Density-matrix bounds for ZnF⁺ as its bond stretches, (8e, 8o)

The bond length is set to r = 1.5, 1.72, 2.1, 2.5, 2.9, 3.4 and 4.3 Å. At each point H is the Coulomb Hamiltonian of 8 electrons in the 8 natural orbitals of a ¹A₁ CASSCF/cc-pVDZ solution, with 15 inner orbitals (8 a₁, 1 a₂, 3 b₁, 3 b₂) kept full. This finite model is defined by its integrals in double precision, and its lower bounds say nothing about the continuum.

Orbitals at 1.72 Å (C2v labels; main atomic weights; outer means beyond the valence shells):
1 (a₁): F 2sσ
2 (b₁), 3 (b₂): F 2pπ
4 (a₁): σ; F 2p 86%, Zn 4s 11%
5 (a₁): partly outer F pσ
6 (b₁), 7 (b₂): outer F pπ
8 (a₁): outer F sσ

E(r) is H's lowest singlet eigenvalue, in millihartree (mEh) from −1876.976 hartree. The correlation energy will mean its depth below the restricted Hartree–Fock solution of H that is reached from Φ, the closed-shell determinant of these orbitals with most weight in that state. How do the lower bounds hold up along this path, and do MP2 or coupled cluster fall below them?

Energy bounds are rounded outwards (lower ones down, upper ones up), and MP2, CCSD and CCSD(T) energies towards E. The bounds' gaps, and the percentages that follow, come from the printed numbers.

⟨H⟩ is linear in the one- and two-electron density matrices (the moments), so its minimum under conditions that every state obeys is a lower bound, here certified in interval arithmetic. The minimizing moments are called the optimum. With annihilators a, occupations n = a†a and their total N, ⟨B†B⟩ ≥ 0 for any linear combination B of monomials aa (D), a†a† (Q) or a†a (G). For aaa (T1) or a†aa (T2), the three-electron terms cancel in ⟨B†B + BB†⟩ ≥ 0. The moments are spin-invariant, and obey the sum rules ⟨X(N − 8)⟩ = ⟨XS_z⟩ = 0 for X = 1 or a†a.

Full CI gives the trial state Ψ (¹A₁), which is numerically exact, so the gaps below are the lower bounds' own slack.
r | natural occupations | weight of Φ | correlation energy | E ≤
1.5 Å | 1.99 1.98 1.98 1.98 0.02 0.02 0.02 0.01 | 0.96 | 137 | −96.931
1.72 Å | 1.99 1.98 1.98 1.97 0.03 0.02 0.02 0.01 | 0.96 | 142 | −142.358
2.1 Å | 1.99 1.98 1.98 1.95 0.05 0.02 0.02 0.01 | 0.95 | 151 | −102.479
2.5 Å | 1.99 1.98 1.98 1.71 0.29 0.02 0.02 0.01 | 0.84 | 180 | −49.921
2.9 Å | 1.99 1.99 1.99 1.38 0.62 0.01 0.01 0.01 | 0.68 | 228 | −32.340
3.4 Å | 1.99 1.99 1.99 1.16 0.84 0.01 0.01 0.01 | 0.57 | 275 | −27.052
4.3 Å | 1.99 1.99 1.99 1.03 0.97 0.01 0.01 0.01 | 0.51 | 320 | −26.041

Lower bounds, with each gap as a share of the correlation energy:
r | DQ | DQG | DQG+T1 | DQG+T1+T2
1.5 Å | −999 (658%) | −104.19 (5.3%) | −100.01 (2.2%) | −97.252 (0.23%)
1.72 Å | −1072 (655%) | −150.09 (5.4%) | −145.79 (2.4%) | −142.727 (0.26%)
2.1 Å | −1036 (618%) | −111.92 (6.3%) | −106.69 (2.8%) | −102.905 (0.28%)
2.5 Å | −856 (448%) | −61.20 (6.3%) | −55.17 (2.9%) | −50.205 (0.16%)
2.9 Å | −807 (340%) | −42.67 (4.5%) | −36.85 (2.0%) | −32.575 (0.10%)
3.4 Å | −796 (280%) | −36.82 (3.6%) | −31.01 (1.4%) | −27.294 (0.088%)
4.3 Å | −791 (239%) | −35.46 (2.9%) | −29.70 (1.1%) | −26.296 (0.080%)
mean seconds | 0.05 | 0.1 | 0.2 | 1.5

Next is the DQG optimum, uncertified. An eigenvalue is the least value of a condition's mean square over B with coefficients of norm 1 (– if above −10⁻⁵).
r | DQG gap | largest difference from Ψ's occupations | T1 eigenvalue | T2 eigenvalue | gap closed by T1
1.5 Å | 7.259 | 0.0022 | −0.0030 | −0.0043 | 58%
1.72 Å | 7.732 | 0.0028 | −0.0031 | −0.0043 | 56%
2.1 Å | 9.441 | 0.0076 | −0.0031 | −0.0048 | 55%
2.5 Å | 11.279 | 0.0099 | −0.0045 | −0.0084 | 53%
2.9 Å | 10.33 | 0.023 | −0.0033 | −0.0051 | 56%
3.4 Å | 9.768 | 0.026 | −0.0033 | −0.0054 | 59%
4.3 Å | 9.419 | 0.024 | −0.0031 | −0.0055 | 61%

At 1.72 Å, Ψ has the leading weights |22220000⟩ 0.961, |21211100⟩ 0.0062, |22111010⟩ 0.0062 (digits are occupations of that point's natural orbitals, in order). The DQG optimum violates T2, for example on orbitals 1 [F 2sσ], 2 [F 2pπ], 6 [outer F pπ] and 8 [outer F sσ]. Take B₁ = a†₁↓a₈↑a₆↑, B₂ = a†₈↓a₆↑a₁↑ and B₃ = a†₈↓a₈↑a₂↑ (braces are anticommutators).
rounded mean of | Ψ | DQG
{B₁†, B₁} = (1−n₁↓)n₆↑n₈↑ + n₁↓(1−n₆↑)(1−n₈↑) = n₁↓ − n₁↓n₆↑ − n₁↓n₈↑ + n₆↑n₈↑ | 0.9826 | 0.9836
{B₂†, B₂} = n₁↑n₆↑(1−n₈↓) + (1−n₁↑)(1−n₆↑)n₈↓ | 0.0099 | 0.0082
{B₃†, B₃} = n₂↑n₈↑(1−n₈↓) + (1−n₂↑)(1−n₈↑)n₈↓ | 0.0041 | 0.0039
{B₁†, B₂} = [n₆↑ + (1−n₆↑)]a†₈↑a†₈↓a₁↓a₁↑ = a†₈↑a†₈↓a₁↓a₁↑ | −0.0228 | −0.0081
{B₁†, B₃} = [n₈↑ + (1−n₈↑)]a†₆↑a†₈↓a₂↑a₁↓ = a†₆↑a†₈↓a₂↑a₁↓ | −0.0285 | −0.0368
{B₂†, B₃} = [(1−n₈↓) + n₈↓]a†₁↑a†₆↑a₈↑a₂↑ = a†₁↑a†₆↑a₈↑a₂↑ | 0.0055 | 0.0058
For B = B₁ − 12B₂ + 19B₃, the last column gives ⟨B†B + BB†⟩ = 0.9836 + 144×0.0082 + 361×0.0039 + 24×0.0081 − 38×0.0368 − 456×0.0058 = −0.2765, against 0.8445 in Ψ. Alone, this 3×3 block gives E ≥ −150.00, closing 1.2% of the gap.

That optimum also violates T1, for example on orbitals 1 [F 2sσ], 4 [σ] and 5 [partly outer F pσ]. Take B₁ = a₄↑a₁↓a₁↑ and B₂ = a₅↓a₅↑a₄↑.
rounded mean of | Ψ | DQG
{B₁†, B₁} = n₁↑n₁↓n₄↑ + (1−n₁↑)(1−n₁↓)(1−n₄↑) = 1 − n₁↑ − n₁↓ − n₄↑ + n₁↑n₁↓ + n₁↑n₄↑ + n₁↓n₄↑ | 0.9789 | 0.9793
{B₂†, B₂} = n₄↑n₅↑n₅↓ + (1−n₄↑)(1−n₅↑)(1−n₅↓) | 0.0007 | −0.0001
{B₁†, B₂} = [n₄↑ + (1−n₄↑)]a†₁↑a†₁↓a₅↓a₅↑ = a†₁↑a†₁↓a₅↓a₅↑ | −0.0126 | −0.0294
The last column's −0.0001 for B₂ is already impossible, and the cross term makes it worse. For B = B₁ + 21B₂, ⟨B†B + BB†⟩ = 0.9793 − 441×0.0001 − 42×0.0294 = −0.2996, against 0.7584 in Ψ. Alone, this 2×2 block gives E ≥ −150.07, closing 0.3% of the gap.

At 2.5 Å, where the DQG gap is largest in mEh, Ψ has the leading weights |22220000⟩ 0.840, |22202000⟩ 0.138, |21120110⟩ 0.0035. The DQG optimum violates T2, for example on orbitals 4 [σ] and 5 [σ*]. Take B₁ = a†₅↓a₅↑a₄↑ and B₂ = a†₄↓a₅↑a₄↑.
rounded mean of | Ψ | DQG
{B₁†, B₁} = n₄↑n₅↑(1−n₅↓) + (1−n₄↑)(1−n₅↑)n₅↓ = n₅↓ + n₄↑n₅↑ − n₄↑n₅↓ − n₅↑n₅↓ | 0.0009 | 0.0056
{B₂†, B₂} = n₄↑(1−n₄↓)n₅↑ + (1−n₄↑)n₄↓(1−n₅↑) | 0.0009 | 0.0005
{B₁†, B₂} = −[n₄↑n₅↑ − (1−n₄↑)(1−n₅↑)]a†₄↓a₅↓ = (1 − n₄↑ − n₅↑)a†₄↓a₅↓ | 0.0000 | −0.0051
In the last column the cross term's size exceeds the Cauchy–Schwarz limit √(0.0056×0.0005) = 0.0017. For B = B₁ + B₂, ⟨B†B + BB†⟩ = 0.0056 + 0.0005 − 2×0.0051 = −0.0041, against 0.0018 in Ψ. Alone, this 2×2 block gives E ≥ −61.04, closing 1.4% of the gap.

That optimum also violates T1, for example on orbitals 4 [σ], 5 [σ*] and 8 [outer F sσ]. For B = a₈↓a₅↑a₄↑, {B†, B} = n₄↑n₅↑n₈↓ + (1−n₄↑)(1−n₅↑)(1−n₈↓) = 1 − n₄↑ − n₅↑ − n₈↓ + n₄↑n₅↑ + n₄↑n₈↓ + n₅↑n₈↓ has the mean 0.0006 in Ψ, but −0.0009 in that optimum. Alone, this inequality gives E ≥ −61.15, closing 0.4% of the gap.

At 4.3 Å, Ψ has the leading weights |22220000⟩ 0.508, |22202000⟩ 0.475, |21120110⟩ 0.0023. The DQG optimum violates T1, for example on orbitals 1 [F 2sσ], 4 [σ], 5 [σ*] and 8 [outer F sσ]. Take B₁ = a₄↓a₄↑a₁↑, B₂ = a₅↓a₅↑a₁↑ and B₃ = a₈↓a₈↑a₁↑.
rounded mean of | Ψ | DQG
{B₁†, B₁} = n₁↑n₄↑n₄↓ + (1−n₁↑)(1−n₄↑)(1−n₄↓) = 1 − n₁↑ − n₄↑ − n₄↓ + n₁↑n₄↑ + n₁↑n₄↓ + n₄↑n₄↓ | 0.5161 | 0.5206
{B₂†, B₂} = n₁↑n₅↑n₅↓ + (1−n₁↑)(1−n₅↑)(1−n₅↓) | 0.4827 | 0.4797
{B₃†, B₃} = n₁↑n₈↑n₈↓ + (1−n₁↑)(1−n₈↑)(1−n₈↓) | 0.0006 | 0.0005
{B₁†, B₂} = [n₁↑ + (1−n₁↑)]a†₄↑a†₄↓a₅↓a₅↑ = a†₄↑a†₄↓a₅↓a₅↑ | −0.4991 | −0.4761
{B₁†, B₃} = [n₁↑ + (1−n₁↑)]a†₄↑a†₄↓a₈↓a₈↑ = a†₄↑a†₄↓a₈↓a₈↑ | −0.0002 | −0.0071
{B₂†, B₃} = [n₁↑ + (1−n₁↑)]a†₅↑a†₅↓a₈↓a₈↑ = a†₅↑a†₅↓a₈↓a₈↑ | 0.0001 | −0.0034
For B = B₁ + B₂ + 4B₃, the last column gives ⟨B†B + BB†⟩ = 0.5206 + 0.4797 + 16×0.0005 − 2×0.4761 − 8×0.0071 − 8×0.0034 = −0.0279, against 0.0094 in Ψ. Alone, this 3×3 block, the better of two tried, gives E ≥ −35.42, closing 0.4% of the gap.

MP2, CCSD (iterated from the CISD amplitudes) and CCSD(T) are floating-point values for the same H, on the restricted Hartree–Fock solution that Φ relaxes to. A value below a lower bound is marked with the first rung that shows it. Unmarked values lie above E.
r | HOMO–LUMO gap (hartree) | MP2 | CCSD | CCSD(T)
1.5 Å | 1.54 | −100.8 < DQG+T1 | −95.75 | −96.39
1.72 Å | 1.34 | −147.5 < DQG+T1 | −141.04 | −141.71
2.1 Å | 0.95 | −109.5 < DQG+T1 | −100.86 | −101.59
2.5 Å | 0.40 | −42.2 | −47.6 | −48.93
2.9 Å | 0.26 | −9.0 | −30.1 | −33.72 < DQG+T1+T2
3.4 Å | 0.19 | −14.2 | −25.63 | −29.4 < DQG+T1+T2
4.3 Å | 0.13 | −82.1 < DQG | −25.45 | −26.89 < DQG+T1+T2
MP2 is below this H's exact energy at 1.5 Å, 1.72 Å, 2.1 Å and 4.3 Å, at 4.3 Å by at least −26.296 − (−82.1) = 55.804 mEh (17% of the correlation energy). CCSD(T) is below this H's exact energy at 2.9 Å, 3.4 Å and 4.3 Å, at 3.4 Å by at least −27.294 − (−29.4) = 2.106 mEh (0.77% of the correlation energy).

One point's lower bound and another's upper bound enclose E(4.3 Å) − E(1.72 Å), which the trial energies put at 116.317.
conditions | at least | at most | width over that
DQG | −35.46 − (−142.358) = 106.898 | −26.041 − (−150.09) = 124.049 | 15%
DQG+T1 | −29.70 − (−142.358) = 112.658 | −26.041 − (−145.79) = 119.749 | 6.1%
DQG+T1+T2 | −26.296 − (−142.358) = 116.062 | −26.041 − (−142.727) = 116.686 | 0.54%
DQG proves that 1.72 Å is the lowest of these points in this orbital space, whereas DQ cannot rule out 1.5 Å, 2.1 Å, 2.5 Å, 2.9 Å, 3.4 Å or 4.3 Å.